Bazley's bounds for two particles on a sphere around a magnetic monopole, with inverse-quartic repulsion

Two charged particles on a sphere that is pierced evenly by three flux quanta have H = ½(π₁² + π₂²) + V, with V = 20/r⁴ along the chord r, for unit radius. The π are kinetic momenta, every Landau level is kept, and there is no Zeeman term. E is the second level with total angular momentum 0, whose states are spatially antisymmetric.

Bounds are rounded outwards (lower ones down, upper ones up). Gaps come from the printed numbers.

Write the state as f(r) times the free state in the lowest Landau level. On f, H = 3/2 + K + V, and means ⟨…⟩ have the weight r⁷ on [0, 2]. Here Krᵏ = ¼k(k + 8) rᵏ − k(k + 6) rᵏ⁻², so Kr² = −16 + 5r². ⟨Krᵏ⟩ = 0 gives ⟨r⁻⁴⟩ = 1/8, ⟨r⁻²⟩ = 1/3, ⟨r²⟩ = 16/5, ⟨r⁴⟩ = 32/3, ⟨r⁶⟩ = 256/7 and ⟨r⁸⟩ = 128.

K has eigenfunctions f₀ = 1 and f₁ = 1 − (5/16)r², at 0 and 5, and ⟨f₁²⟩ = ⟨1 − (5/8)r² + (25/256)r⁴⟩ = 1 − 2 + 25/24 = 1/24. If P projects on the first n, Schwarz's inequality gives Bazley's V ≥ P(PV⁻¹P)⁻¹P. K plus this smaller operator is an n × n matrix with all other levels untouched, so its levels are lower bounds. V⁻¹ = r⁴/20 needs
⟨f₀|r⁴|f₀⟩ = ⟨r⁴⟩ = 32/3
⟨f₀|r⁴|f₁⟩ = ⟨r⁴ − (5/16)r⁶⟩ = 32/3 − 80/7 = −16/21
⟨f₁|r⁴|f₁⟩ = ⟨r⁴ − (5/8)r⁶ + (25/256)r⁸⟩ = 32/3 − 160/7 + 25/2 = 13/42.
Normalized, V⁻¹ ≈ [[0.5333, −0.1866], [−0.1866, 0.3714]], which is inverted before rounding.
For n = 2, inverting and adding K gives [[2.2750, 1.1431], [1.1431, 8.2667]], with second eigenvalue 5.27085 + √(2.99585² + 1.1431²) ≈ 8.477 < 12, so E − 3/2 ≥ 8.477.

From above, ⟨1/r⁴ − (5/16)/r²⟩ = 1/8 − 5/48 = 1/48 and ⟨1/r⁴ − (5/8)/r² + 25/256⟩ = 1/8 − 5/24 + 25/256 = 11/768 give the Ritz matrix [[2.500, 2.041], [2.041, 11.875]], with second eigenvalue 7.1875 + √(4.6875² + 2.041²) ≈ 12.300. Here are the bounds on E − 3/2, with gaps relative to V's shift of this level, about 4.20.
n | lower | upper | gap
2 | 8.477 | 12.301 | 91%
3 | 9.182 | 9.204 | 0.52%
4 | 9.1951 | 9.2029 | 0.19%
8 | 9.196911 | 9.196985 | 0.0018%
16 | 9.196968122 | 9.196968186 | 1.5×10⁻⁶%
32 | 9.19696817306 | 9.19696817308 | 4.8×10⁻¹⁰%
Altogether 10.69696817306 ≤ E ≤ 10.69696817308.